Is there a complete gap above band 1 of a hexagonal lattice with space group P6/mmm?

An atom in the infinite continuum has H = −∇² + V with

V = −[cos x + cos y + cos(x − y)] cos z.

The coordinates are the phases bᵢ·r of the cell's reciprocal basis, so ∇² = ∂x² + ∂x∂y + ∂y² + 0.5∂z², with energies in units of ħ²b₁²/2m. Reciprocal vectors G = (h, j, l) have integer entries, and |G|² = h² + hj + j² + 0.5l². Bound Δ = min E₂(k) − max E₁(k), over the whole Brillouin zone of the primitive cell.

Bounds are rounded outwards (lower ones down, upper ones up), and squared distances are rounded up. Percentages and bounds on Δ come from the printed numbers, unless marked “before rounding” or “by slope”.

Term by term, V ≥ v = −(1×3) = −3.

Symmetry and time reversal leave 1/24 of the zone, a polyhedron with corners Γ = (0, 0, 0), A = (0, 0, 1/2), M = (1/2, 0, 0), K = (1/3, 1/3, 0), L = (1/2, 0, 1/2) and H = (1/3, 1/3, 1/2), where |k|² ≤ 11/24. Plane waves up to a cutoff give upper bounds. On the rest H(k) ≥ d(G) = (|G| − |k|max)² − 3. If every d exceeds 0.1, subtracting Σ V|G⟩⟨G|V/(d − 0.1) over them (Schur) gives a lower matrix, whose levels below 0.1 are lower bounds at every k. Where a coarse search puts the edges, the two matrices give:

G² up to | waves | least d | E₁ at H | E₂ at A
2 | 23 | (√3 − 0.677)² − 3 ≈ −1.9 | ≤ −0.389, no lower bound | ≤ −0.152, no lower bound
4.5 | 73 | (√5 − 0.677)² − 3 ≈ −0.6 | ≤ −0.656, no lower bound | ≤ −0.225, no lower bound
7.5 | 157 | (√8 − 0.677)² − 3 ≈ 1.6 | [−0.733, −0.713] | [−0.23089, −0.23000]
11.5 | 273 | (√12 − 0.677)² − 3 ≈ 4.8 | [−0.72051, −0.71987] | [−0.230264, −0.230246]

With 273 waves, the symmetry points and corners show that Δ ≤ −0.23 + 0.721 = 0.491:

k | levels for V = 0 | E₁ | E₂
Γ | 0, 1/2 (×2) | [−0.738, −0.737] | [−0.205, −0.204]
A | 1/8 (×2) | [−0.735, −0.733] | [−0.231, −0.230]
M | 1/4 (×2) | [−0.723, −0.722] | [−0.104, −0.103]
K | 1/3 (×3) | [−0.722, −0.720] | [−0.028, −0.027]
L | 3/8 (×4) | [−0.723, −0.721] | [−0.089, −0.088]
H | 11/24 (×6) | [−0.721, −0.719] | [−0.014, −0.013]

In between, use that H(k) − |k|² is affine in k. Cut the domain into eight cells and freeze the lowest state of each centre. Its energy is at least E₁ and convex in k, so the corners prove E₁ ≤ −0.625:

corners (worst 6 cells) | top Ritz value there
(1/6, 1/6, 1/4), A, L, H | −0.704, −0.625, −0.670, −0.646
Γ, M, K, (1/6, 1/6, 1/4) | −0.629, −0.671, −0.646, −0.705
(1/4, 0, 1/4), A, L, (1/6, 1/6, 1/4) | −0.719, −0.665, −0.646, −0.708
Γ, M, (1/4, 0, 1/4), (1/6, 1/6, 1/4) | −0.670, −0.647, −0.720, −0.708
(1/6, 1/6, 1/4), M, K, H | −0.686, −0.668, −0.686, −0.654
(1/6, 1/6, 1/4), M, L, H | −0.686, −0.658, −0.688, −0.664

For E₂, cut the domain afresh, and in each cell add to the lower matrix a large multiple of the projector on the centre's lowest state. That has rank one, so the least eigenvalue μ is still at most E₂. For any point c, μ − |k − c|² is concave in k, so its least value at the corners bounds the whole cell. With rounded entries this gives E₂ ≥ −0.252:

corners (worst 6 cells) | μ there | c | squared distance to c | least difference
Γ, M, K, H | −0.209, −0.107, −0.033, −0.016 | (0.1, 0.09, 0.14) | 0.037, 0.142, 0.181, 0.236 | −0.252
(1/4, 0, 1/4), A, L, (1/6, 1/6, 1/4) | −0.177, −0.232, −0.090, −0.162 | (0.11, 0, 0.5) | 0.051, 0.013, 0.153, 0.072 | −0.245
(1/6, 1/6, 1/4), A, L, H | −0.164, −0.231, −0.089, −0.014 | (0.1, 0.02, 0.5) | 0.067, 0.013, 0.153, 0.226 | −0.244
(0, 0, 1/4), A, (1/4, 0, 1/4), (1/6, 1/6, 1/4) | −0.219, −0.234, −0.176, −0.162 | (0.03, 0.03, 0.43) | 0.019, 0.006, 0.059, 0.073 | −0.240
Γ, M, (1/4, 0, 1/4), (1/6, 1/6, 1/4) | −0.206, −0.114, −0.176, −0.163 | (0.16, 0, 0) | 0.026, 0.116, 0.040, 0.061 | −0.232
Γ, (0, 0, 1/4), (1/4, 0, 1/4), (1/6, 1/6, 1/4) | −0.206, −0.219, −0.177, −0.164 | (0.03, 0.03, 0.18) | 0.019, 0.006, 0.046, 0.059 | −0.225

Conversely, E₁ ≥ −0.72051 at H and E₂ ≤ −0.230246 at A, so Δ ≤ 0.490264. The slack is the distance to that, as a share of its size. Now bisect the worst cell repeatedly, each half keeping its parent's bound if that is better. Here the corner values and distances aren't rounded. For comparison, the last column uses only that √(E + 3) has slope at most 1 in k, with at least as many cells.

cells | max E₁ ≤ | min E₂ ≥ | Δ ≥ | slack | time | Δ ≥, by slope
3 + 3 | −0.559 | −0.265 | 0.294 | 40% | 0.1 s | −2.098
8 + 8 | −0.625 | −0.247 | 0.378 | 23% | 0.4 s | −1.557
40 + 40 | −0.683 | −0.231 | 0.452 | 7.8% | 2.7 s | −0.622
200 + 40 | −0.7120 | −0.2304 | 0.4816 | 1.8% | 4.3 s | −0.087
800 + 40 | −0.7180 | −0.2304 | 0.4876 | 0.54% | 10 s | 0.147

So 0.4876 ≤ Δ ≤ 0.490264, and the gap is complete. Before rounding, the cutoff's uncertainty in the two levels behind the upper bound makes up 26% of this interval. The cells that could still hold the edges are too spread out to locate them.

The same proof at other depths gives:

V scaled by | max E₁ | min E₂ | Δ
0.25 | [0.286, 0.287] | [0.094, 0.095] | [−0.193, −0.191]
0.5 | [0.020, 0.024] | [0.016, 0.018] | [−0.008, −0.002]
0.75 | [−0.322, −0.316] | [−0.094, −0.093] | [0.222, 0.229]
1 | [−0.72051, −0.7180] | [−0.2304, −0.230246] | [0.4876, 0.490264]

The gap opens between 0.5 and 0.75 times this depth.